Bounds on the lowest ²E′ and ⁴A₂′ levels of three electrons on charges 1, 3/2, 3/2 and 3/2 (centred triangle, R = 1.5 bohr)

Three electrons move in the continuum around fixed point charges: X(2), X(3) and X(4) form an equilateral triangle, at a distance R from X(1) at its centre, where R = 1.5. In atomic units Ĥ = h₁ + h₂ + h₃ + 1/r₁₂ + 1/r₁₃ + 1/r₂₃, with h = −∇²/2 − 1/r_X(1) − (3/2)/r_X(2) − (3/2)/r_X(3) − (3/2)/r_X(4). Energies omit the Coulomb energy among the centres, 3·(3/2)/1.5 + 3·(9/4)/2.598 ≈ 5.598. The point group is D3h, with X(1) at (0, 0, 0), X(2) at (1.50, 0, 0), X(3) at (−0.75, 1.30, 0) and X(4) at (−0.75, −1.30, 0). In each of the sectors ²E′ (transforming like x) and ⁴A₂′ (transforming like y(3x² − y²)), the levels are E₀ ≤ E₁ ≤ …, with each multiplet counted once. Enclose E₀.

Bounds are rounded outwards (lower ones and ρ down, upper ones up). Percentage gaps come from the printed numbers.

The simplest bound unites the centres. With the hydrogen-like g_A = −∇²/2 − 5.5/r_A, h = (2/11)g_X(1) + (3/11)g_X(2) + (3/11)g_X(3) + (3/11)g_X(4), so dropping the repulsion and filling each g's shells gives at least −34.03125 for doublets (1s² 2s) and −22.6875 for quartets (1s 2s 2p). The states of h below −0.73 are counted by the eigenvalues above 1 of its Birman–Schwinger kernel. Expanding that in 1540 Sturmians, with a bound on the rest, shows that eigenvalue number 29 is at most 0.977, so there are only 28: 6×a₁′ + 6×e′ + 3×a₂″ + 3×e″ + a₂′. Gaussian orbitals |i⟩ approximate those, and 2×a₁′ + e′ + e″ more allow for correlation. Bounds on their residuals prove h ≥ Σ eᵢ|i⟩⟨i| − 0.73(1 − P), where P projects on all 34. These are the main ones used below, with their radius about the centre of charge, their mean inverse distance from each kind of centre (which shows where they sit) and their e:

orbital | √⟨r²⟩ | ⟨1/r_X(1)⟩ | ⟨1/r_X(2)⟩ | e
1a₁′ | 1.26 | 1.18 | 0.73 | −3.483
1e′ | 1.70 | 0.69 | 0.83 | −2.808
2a₁′ | 1.93 | 1.00 | 0.67 | −2.009
1a₂″ | 1.90 | 0.66 | 0.50 | −1.980
2e′ | 2.2 | 0.54 | 0.52 | −1.660
1e″ | 2.6 | 0.46 | 0.43 | −1.398
3e′ | 3.3 | 0.40 | 0.38 | −1.275

Without repulsion a configuration has its bare energy, the sum of its e. Bazley's projection restores part of the repulsion: by Cauchy–Schwarz, 1/r₁₂ is at least the operator that is (Q r₁₂ Q)⁻¹ on a set Q of orbital pairs and 0 elsewhere. One use of it is to split Ĥ into pairs, as half the sum of hᵢ + hⱼ + 2/rᵢⱼ. Each term is then above −5.372 (³E′) as a triplet and −5.697 (¹A₁′) as a singlet. That gives (3/4)(−5.372 − 5.697) ≥ −8.302 for doublets, which have on average 3/2 pairs of each kind, and (3/2)(−5.372) ≥ −8.058 for quartets, whose three pairs are all triplets. With the three projected repulsions kept together, a state with an electron outside P is only known to lie above the other two electrons' bound plus that electron's −0.73. That is a ceiling on the bounds, at −6.282 − 0.73 = −7.012 for doublets and −5.820 − 0.73 = −6.550 for quartets. With all pairs in Q, the sectors with the lowest bounds are:

sector | lowest configuration | bare | configurations | E₀ ≥
²E′ | (1a₁′)² 1e′ | −3.483 − 3.483 − 2.808 = −9.774 | 2278 | −8.084
²A₂′ | 1a₁′ (1e′)² | −3.483 − 2.808 − 2.808 = −9.099 | 1050 | −7.422
²A₁′ | 1a₁′ (1e′)² | −3.483 − 2.808 − 2.808 = −9.099 | 1225 | −7.416
²A₂″ | (1a₁′)² 1a₂″ | −3.483 − 3.483 − 1.980 = −8.946 | 1118 | −7.323
²E″ | (1a₁′)² 1e″ | −3.483 − 3.483 − 1.398 = −8.364 | 2089 | ceiling
⁴A₂′ | 1a₁′ (1e′)² | −3.483 − 2.808 − 2.808 = −9.099 | 523 | −7.762
⁴E′ | 1a₁′ 1e′ 2a₁′ | −3.483 − 2.808 − 2.009 = −8.300 | 1009 | −6.924
⁴E″ | 1a₁′ 1e′ 1a₂″ | −3.483 − 2.808 − 1.980 = −8.271 | 982 | −6.910
⁴A₁′ | 1a₁′ 1e′ 2e′ | −3.483 − 2.808 − 1.660 = −7.951 | 495 | −6.718
⁴A₂″ | 1a₁′ 1e′ 1e″ | −3.483 − 2.808 − 1.398 = −7.689 | 506 | ceiling

The next bare energies in ²E′ are 1a₁′ (1e′)² at −9.099, (1a₁′)² 2e′ at −8.626 and (1e′)³ at −8.424. The next bare energies in ⁴A₂′ are 1a₁′ 1e′ 2e′ at −7.951, (1e′)² 2a₁′ at −7.625 and 1a₁′ 1e′ 3e′ at −7.566. With Q limited to pairs of the lowest orbitals (34 s in all), the ceiling and the first two levels' bounds are:

orbitals | ²E′ ceiling | E₀ ≥ | E₁ ≥ | ⁴A₂′ ceiling | E₀ ≥ | E₁ ≥
3 | −7.061 | −8.169 | −7.992 | −6.581 | −7.829 | −7.512
4 | −7.038 | −8.144 | −7.969 | −6.566 | −7.812 | −7.497
5 | −7.035 | −8.141 | −7.966 | −6.566 | −7.812 | −7.497
8 | −7.031 | −8.125 | −7.577 | −6.562 | −7.793 | −7.108
13 | −7.027 | −8.110 | −7.545 | −6.556 | −7.778 | −6.765
18 | −7.024 | −8.105 | −7.539 | −6.555 | −7.775 | −6.712
28 | −7.022 | −8.099 | −7.532 | −6.553 | −7.770 | −6.641
31 | −7.017 | −8.090 | −7.521 | −6.551 | −7.764 | −6.637
34 | −7.012 | −8.084 | −7.515 | −6.550 | −7.762 | −6.635

For a normalized ψ of K symmetrized correlated Gaussians, λ = ⟨Ĥ⟩ is an upper bound and r = (Ĥ − λ)ψ is the residual. If λ < ρ ≤ E₁, then (Ĥ − E₀)(Ĥ − ρ) ≥ 0, which gives Temple's E₀ ≥ λ − ‖r‖²/(ρ − λ). Even with half its kinetic energy, h is certified to stay above −4.7. So with T the electrons' kinetic energy and any s > 0, Ĥ + c ≥ (T + s)/2 for c = 14.1 + s/2. Dividing the product by Ĥ + c discounts the residual's short wavelengths, and gives the weighted bound E₀ ≥ λ − μ(ρ + c)/(ρ − λ) for a certified μ ≥ 2⟨r|(T + s)⁻¹|r⟩. Both norms are rounded up far enough to cover the rounding of λ.

²E′ has ρ = −7.515, s = 2 and c = 15.1:

K | λ | ‖r‖² | μ | Temple's bound | weighted bound | seconds
2 | −7.682 | 4.15 | 0.434 | −32.6 | −27.394 | 0.3
4 | −7.878 | 4.22 | 0.240 | −19.6 | −12.893 | 0.7
8 | −7.962 | 3.02 | 0.113 | −14.72 | −9.880 | 1.6
16 | −8.007 | 2.16 | 0.0479 | −12.40 | −8.746 | 4.5
32 | −8.025 | 1.28 | 0.0155 | −10.54 | −8.256 | 16
64 | −8.0305 | 0.756 | 0.00439 | −9.50 | −8.0951 | 62
128 | −8.0320 | 0.384 | 0.00114 | −8.775 | −8.0488 | 270

In the last row ρ − λ = 0.5170, so the weighted bound subtracts 0.00114·7.585/0.5170 ≤ 0.0168.

⁴A₂′ has ρ = −6.635, s = 2 and c = 15.1:

K | λ | ‖r‖² | μ | Temple's bound | weighted bound | seconds
1 | −7.469 | 5.42 | 0.442 | −13.97 | −11.956 | 0.2
2 | −7.650 | 4.34 | 0.154 | −11.93 | −8.935 | 0.4
4 | −7.703 | 2.90 | 0.0604 | −10.42 | −8.182 | 0.8
8 | −7.725 | 1.85 | 0.0204 | −9.43 | −7.884 | 2.2
16 | −7.7331 | 1.04 | 0.00637 | −8.681 | −7.7823 | 5.4
32 | −7.7353 | 0.627 | 0.00157 | −8.306 | −7.7474 | 21
64 | −7.73595 | 0.312 | 0.000331 | −8.020 | −7.73850 | 74

In the last row ρ − λ = 1.10095, so the weighted bound subtracts 0.000331·8.465/1.10095 ≤ 0.00255.

Here are the lower bounds together. In brackets is each one's gap to the best upper bound, relative to the ionization energy (the ion's ground energy, from a separate trial function, less this level's upper bound: −6.255 + 8.032 = 1.777 for ²E′) and the mean electron repulsion (1.295 for ⁴A₂′).

method | ²E′ | ⁴A₂′
united centres | −34.032 (1463%) | −22.688 (1155%)
bare | −9.774 (98%) | −9.099 (105%)
pairs | −8.302 (15%) | −8.058 (25%)
Bazley, 34 orbitals | −8.084 (2.9%) | −7.762 (2.0%)
Temple | −8.775 (42%) | −8.020 (22%)
weighted | −8.0488 (0.95%) | −7.73850 (0.20%)
E₀ ∈ | [−8.0488, −8.0320] | [−7.73850, −7.73595]

⁴A₂′ − ²E′ is in [0.29350, 0.31285], and the first row whose bound on ⁴A₂′ proves that order is "Bazley, 34 orbitals". Adding at least 5.598 for the centres puts ²E′ above −2.451, at least 0.924 above separated centres with one 1s electron on a charge 3/2, one 1s electron on another charge 3/2 and one 1s electron on another charge 3/2 (−9/8 − 9/8 − 9/8 = −3.375). Adding at least 5.598 for the centres puts ⁴A₂′ above −2.141, at least 1.234 above separated centres with one 1s electron on a charge 3/2, one 1s electron on another charge 3/2 and one 1s electron on another charge 3/2. The lowest doublet is ²E′, as the same methods give ²A₂′ ≥ −7.422, ²A₁′ ≥ −7.416, ²A₂″ ≥ −7.323 and at least −7.012 in every other sector. The lowest quartet is ⁴A₂′, as the same methods give ⁴E′ ≥ −6.924, ⁴E″ ≥ −6.910, ⁴A₁′ ≥ −6.718 and at least −6.550 in every other sector. The last trial functions have these means, which are not bounds (Σ runs over the electrons or their pairs, and equivalent centres are averaged):

state | kinetic energy | r₁₂ | Σ1/rᵢⱼ | Σ1/r_X(1) | Σ1/r_X(2)
²E′ | 3.349 | 2.32 | 1.546 | 2.624 | 2.290
⁴A₂′ | 4.008 | 2.57 | 1.295 | 2.320 | 2.382